Two-sided bounds for a Dirac particle in the cut-off Coulomb potential

In the continuum in three dimensions (ħ = c = 1, unit mass), the radial Dirac equations are G′ + κG/r = (1 + E − V)F and F′ − κF/r = (1 − E + V)G, with V = −0.4/(r + 3). Bound the lowest level above −1 for κ = −1 (1s1/2), κ = −2 (2p3/2) and κ = 1 (2p1/2). Errors are relative to the binding energy 1 − E.

Bounds are rounded outwards (lower ones down, upper ones up). Errors come from the printed numbers.

Eliminating F shows that Q = ∫[(G′ + κG/r)²/(1 + E − V) + (1 − E + V)G²] dr vanishes on an eigenfunction. Its denominator is positive for E > −1, as V ≤ 0. Completing the square with any guess y(r) for −F/G gives Q ≥ ∫(1 + y²)(L − E)G² dr, where L = V + (1 − y² + y′ − 2κy/r)/(1 + y²). So E ≥ inf L. Since Q falls as E rises, any G with Q < 0 at a trial energy under 1 puts a level below it (Talman's minimax). Averages are taken in G². From a simple start, and with coefficients from convex optimization, each step adds the term that does best and can be rounded and proved in interval arithmetic, with near ties going to the shorter formula. A few of the others, picked by rank, are compared with it, using unrounded and uncertified optima. The tables give L at a few radii, the lower bound's error, and the time to round and prove it. Errors are measured from the middle of a validated node count's interval.

Take κ = −1 (1s1/2). As V ≥ −0.4/r, E ≥ √(1 − 0.4²) ≥ 0.9165 (216%).
1. With y = 0.09, L = V + (0.9919 + 0.18/r)/1.0081 ≥ 0.9692, tightest at r ≈ 6.0.
2. Adding e^(−0.2r) removes 90% of the error. That gain would be 93% as large with r/√(25 + r²) and 52% with r/√(400 + r²). With y = 0.097 − 0.068e^(−0.2r), y′ + 2y/r = 0.194/r + 0.0136(r − 10)e^(−0.2r)/r and L ≥ 0.97317, tightest at r ≈ 3.6 and 11.
3. Adding 1/(2 + r) removes 67% of the error. That gain would be 89% as large with r/√(4 + r²) and 13% with r/(4 + r²). With y = 0.1024 − 0.04e^(−0.2r) − 0.124/(2 + r), y′ + 2y/r = 0.2048/r + 0.008(r − 10)e^(−0.2r)/r − 0.124(4 + r)/(r(2 + r)²) and L ≥ 0.97345, tightest at r ≈ 2.8 and 9.8.
4. Adding 1/(5 + r) removes 62% of the error. That gain would be 86% as large with r e^(−0.1r) and 23% with r/√(100 + r²). With y = 0.114 − 0.011e^(−0.2r) − 0.109/(2 + r) − 0.2423/(5 + r), y′ + 2y/r = 0.228/r + 0.0022(r − 10)e^(−0.2r)/r − 0.109(4 + r)/(r(2 + r)²) − 0.2423(10 + r)/(r(5 + r)²) and L ≥ 0.973536, tightest at r ≈ 3.8 and 13.
A node count gives 0.9735877 < E < 0.9735878.
step | L(2) | L(4.3) | L(8) | L(13) | L(20) | error | time
1 | 0.9932 | 0.9707 | 0.9699 | 0.9727 | 0.9755 | 17% | 10 ms
2 | 0.97510 | 0.97325 | 0.97327 | 0.97326 | 0.97417 | 1.6% | 80 ms
3 | 0.97362 | 0.97354 | 0.97348 | 0.97356 | 0.97425 | 0.52% | 0.1 s
4 | 0.973879 | 0.973544 | 0.973570 | 0.973536 | 0.973603 | 0.20% | 0.2 s
G = r e^(−0.16r) has ⟨V⟩ ≈ −0.0387154 and ⟨0.16²/(1.97401 − V)⟩ ≈ 0.0127200, whose sum is below −0.02599, so E ≤ 0.97401 (1.6%). G = r e^(−0.189√(r² + 16)) has ⟨V⟩ ≈ −0.03951956 and ⟨(0.189r/√(16 + r²))²/(1.973604 − V)⟩ ≈ 0.01312258, whose sum is below −0.026396, so E ≤ 0.973604 (0.062%). The Schrödinger equation gives about 0.9736410, rest mass included, which these bounds exclude even without the node count.

Take κ = −2 (2p3/2). As V ≥ −0.4/r, E ≥ √(1 − (0.4/2)²) ≥ 0.9797 (61%).
1. With y = 0.07, L = V + (0.9951 + 0.28/r)/1.0049 ≥ 0.9866, tightest at r ≈ 15.
2. Adding r/(5 + r) removes 90% of the error. That gain would be 99.9% as large with e^(−0.1r). With y = 0.023 + 0.0568r/(5 + r), y′ + 4y/r = 0.092/r + 0.0568(25 + 4r)/(5 + r)² and L ≥ 0.987327, tightest at r ≈ 13.
3. Adding r/(4 + r²) removes 93% of the error. That gain would be 98% as large with 1/(10 + r). With y = 0.0383 + 0.04131r/(5 + r) − 0.06287r/(4 + r²), y′ + 4y/r = 0.1532/r + 0.04131(25 + 4r)/(5 + r)² − 0.06287(20 + 3r²)/(4 + r²)² and L ≥ 0.9874026, tightest at r ≈ 4.2 and 15.
A node count gives 0.98740837 < E < 0.98740838.
step | L(5) | L(11) | L(17) | L(26) | L(40) | error | time
1 | 0.99597 | 0.98701 | 0.98664 | 0.98717 | 0.98791 | 6.4% | 20 ms
2 | 0.98857 | 0.987340 | 0.987344 | 0.987384 | 0.987403 | 0.65% | 0.1 s
3 | 0.9874109 | 0.9874063 | 0.9874029 | 0.9874073 | 0.9874112 | 0.046% | 0.3 s
G = r² e^(−0.13r) has ⟨V⟩ ≈ −0.02094701 and ⟨0.13²/(1.987468 − V)⟩ ≈ 0.00841476, whose sum is below −0.012532, so E ≤ 0.987468 (0.47%). G = r^2.29 e^(−0.151r) has ⟨V⟩ ≈ −0.021303732 and ⟨(0.29/r − 0.151)²/(1.9874104 − V)⟩ ≈ 0.008714074, whose sum is below −0.0125896, so E ≤ 0.9874104 (0.016%).

Take κ = 1 (2p1/2).
1. With y = −1.41/r + 0.065, y′ − 2y/r = 4.23/r² − 0.13/r and L ≥ 0.9862, tightest at r ≈ 14.
2. Adding r/(2 + r) removes 98% of the error. That gain would be 99% as large with 1/(1 + r). With y = −1.28/r − 0.155 + 0.2344r/(2 + r), y′ − 2y/r = 3.84/r² + 0.31/r − 0.4688(1 + r)/(2 + r)² and L ≥ 0.987297, tightest at r ≈ 6.2 and 19.
3. Adding r/(5 + r) removes 88% of the error. That gain would be 96% as large with r/√(25 + r²). With y = −1.383/r − 0.0617 + 0.1064r/(2 + r) + 0.0352r/(5 + r), y′ − 2y/r = 4.149/r² + 0.1234/r − 0.2128(1 + r)/(2 + r)² − 0.0352(5 + 2r)/(5 + r)² and L ≥ 0.987312, tightest at r ≈ 15.
A node count gives 0.98731395 < E < 0.98731396.
step | L(5) | L(11) | L(17) | L(26) | L(40) | error | time
1 | 0.9968 | 0.9865 | 0.9863 | 0.9872 | 0.9883 | 8.8% | 90 ms
2 | 0.987327 | 0.987308 | 0.987298 | 0.987305 | 0.987330 | 0.13% | 0.2 s
3 | 0.9873125 | 0.9873129 | 0.9873121 | 0.9873133 | 0.9873145 | 0.015% | 0.4 s
G = r² e^(−0.13r) has ⟨V⟩ ≈ −0.02094701 and ⟨(3/r − 0.13)²/(1.987373 − V)⟩ ≈ 0.00831922, whose sum is below −0.012627, so E ≤ 0.987373 (0.47%). G = r^2.27 e^(−0.151r) has ⟨V⟩ ≈ −0.021449816 and ⟨(3.27/r − 0.151)²/(1.9873161 − V)⟩ ≈ 0.008765817, whose sum is below −0.0126839, so E ≤ 0.9873161 (0.017%).

Without the node counts, the best bounds above put E(−2) − E(−1) between 0.013798 and 0.013875, and E(1) − E(−2) between −0.000099 and −0.000086, which fixes the sign of this spin–orbit splitting.